Counting the levels of OH⁸⁺ under −2 at R = 1

An electron in ℝ³ has H = −½Δ − 8/r_A − 1/r_B in atomic units, with A and B fixed 1 apart. How many states, not counting spin, lie below E = −2?

Intervals for energies are rounded outwards (lower ends down, upper ends up). The percentage comes from the printed numbers.

The united atom, of charge 9, has n < 9/2 there, or 1 + 4 + 9 + 16 = 30 states. The classical phase space holds 29.8. None of this is a proof.

With ξ = r_A+r_B, η = r_B−r_A and axial angular momentum ±m, 2r_Ar_B(H + 2) splits into
X = −∂(ξ²−1)∂ + m²/(ξ²−1) + (ξ²−1) − 9ξ and Y = −∂(1−η²)∂ + m²/(1−η²) + (1−η²) − 7η.
Its positive prefactor keeps the number of negative directions, so each pair of eigenvalues with αᵢ + βⱼ < 0 is one level under −2, whose united-atom name has l = j+m and n = i+l+1. On Laguerre and Legendre series X and Y are diagonal plus squares. Dropping all squares gives αᵢ ≥ 2(2i+m+1) − m²/4 − 24.75 and βⱼ ≥ l(l+1) − 7. Keeping the squares among the first N and L coefficients raises these floors, and setting the other coefficients to zero gives ceilings. That brackets the number of levels at each m:
N | L | m=0 | m=1 | m=2 | m=3 | m≥4 | states | time
0 | 0 | 0–29 | 0–19 | 0–12 | 0–6 | 0–2 | 0–107 | 1 ms
2 | 3 | 5–24 | 5–14 | 3–7 | 1 | 0 | 23–68 | 10 ms
3 | 5 | 9–16 | 6–10 | 3–4 | 1 | 0 | 29–46 | 10 ms
4 | 7 | 10–14 | 6–8 | 3 | 1 | 0 | 30–38 | 20 ms
5 | 9 | 10–12 | 6–7 | 3 | 1 | 0 | 30–34 | 20 ms
6 | 12 | 10–11 | 6 | 3 | 1 | 0 | 30–31 | 20 ms
8 | 16 | 10 | 6 | 3 | 1 | 0 | 30 | 30 ms

Here are the eigenvalues, each certified to a unit in its last place, and the last β with which each α has a negative sum. All of them grow with m, so the first empty m ends the list.
m = 0: α = −16.9, −10.6, −5.7, 0.9, 9.4, …; β = −3.4, 3.2, 7.7, 13.0, 20.8, …. −16.9 pairs up to 13.0 (1sσ to 4fσ); −10.6 pairs up to 7.7 (2sσ to 4dσ); −5.7 pairs up to 3.2 (3sσ, 4pσ); 0.9 pairs up to −3.4 (4sσ).
m = 1: α = −16.8, −9.9, −3.4, 4.5, …; β = 0.7, 6.8, 12.9, 20.8, …. −16.8 pairs up to 12.9 (2pπ to 4fπ); −9.9 pairs up to 6.8 (3pπ, 4dπ); −3.4 pairs up to 0.7 (4pπ).
m = 2: α = −16.5, −8.8, −1.1, …; β = 5.7, 12.6, 20.7, …. −16.5 pairs up to 12.6 (3dδ, 4fδ); −8.8 pairs up to 5.7 (4dδ).
m = 3: α = −16.0, −7.6, …; β = 12.2, 20.6, …. −16.0 pairs up to 12.2 (4fφ).
m = 4: α = −15.4, …; β = 20.5, …. No sum is negative.
That makes exactly 10 + 2×(6 + 3 + 1) = 30 states.

The last level in is 4sσ, in [−2.32, −2.31], and the first out is 5dσ, in [−1.70, −1.69]. Phase space was 0.67% too low.

At R = 2, X's last terms become 4(ξ²−1) − 18ξ, and Y's 4(1−η²) − 14η.
m = 0: α = −20.6, −14.6, −6.2, 5.0, 18.4, …; β = −8.1, 2.9, 10.9, 16.2, 23.2, …. −20.6 pairs up to 16.2 (1sσ to 4fσ); −14.6 pairs up to 10.9 (2sσ to 4dσ); −6.2 pairs up to 2.9 (3sσ, 4pσ); 5.0 pairs up to −8.1 (4sσ).
m = 1: α = −19.7, −11.6, −1.4, 11.0, …; β = −1.8, 8.0, 15.5, 23.2, …. −19.7 pairs up to 15.5 (2pπ to 4fπ); −11.6 pairs up to 8.0 (3pπ, 4dπ); −1.4 pairs up to −1.8 (4pπ).
m = 2: α = −18.4, −8.5, 3.2, …; β = 5.0, 14.3, 22.9, …. −18.4 pairs up to 14.3 (3dδ, 4fδ); −8.5 pairs up to 5.0 (4dδ).
m = 3: α = −16.7, −5.4, …; β = 12.7, 22.4, …. −16.7 pairs up to 12.7 (4fφ).
m = 4: α = −14.8, …; β = 21.8, …. No sum is negative.
That makes exactly 10 + 2×(6 + 3 + 1) = 30 states.

At R = 4, X's last terms become 16(ξ²−1) − 36ξ, and Y's 16(1−η²) − 28η.
m = 0: α = −32.60, −21.01, −4.95, 14.38, 36.43, …; β = −17.83, 1.24, 16.88, 27.31, 32.57, 41.11, …. −32.60 pairs up to 32.57 (1sσ to 5gσ); −21.01 pairs up to 16.88 (2sσ to 4dσ); −4.95 pairs up to 1.24 (3sσ, 4pσ); 14.38 pairs up to −17.83 (4sσ).
m = 1: α = −28.3, −14.0, 3.9, 24.6, …; β = −7.4, 10.1, 23.8, 32.7, …. −28.3 pairs up to 23.8 (2pπ to 4fπ); −14.0 pairs up to 10.1 (3pπ, 4dπ); 3.9 pairs up to −7.4 (4pπ).
m = 2: α = −23.5, −7.0, 12.5, …; β = 3.3, 19.3, 31.5, …. −23.5 pairs up to 19.3 (3dδ, 4fδ); −7.0 pairs up to 3.3 (4dδ).
m = 3: α = −18.40, −0.01, …; β = 14.37, 29.16, …. −18.40 pairs up to 14.37 (4fφ).
m = 4: α = −13.1, …; β = 26.1, …. No sum is negative.
That makes exactly 11 + 2×(6 + 3 + 1) = 31 states. From R = 1, the list gains 5gσ.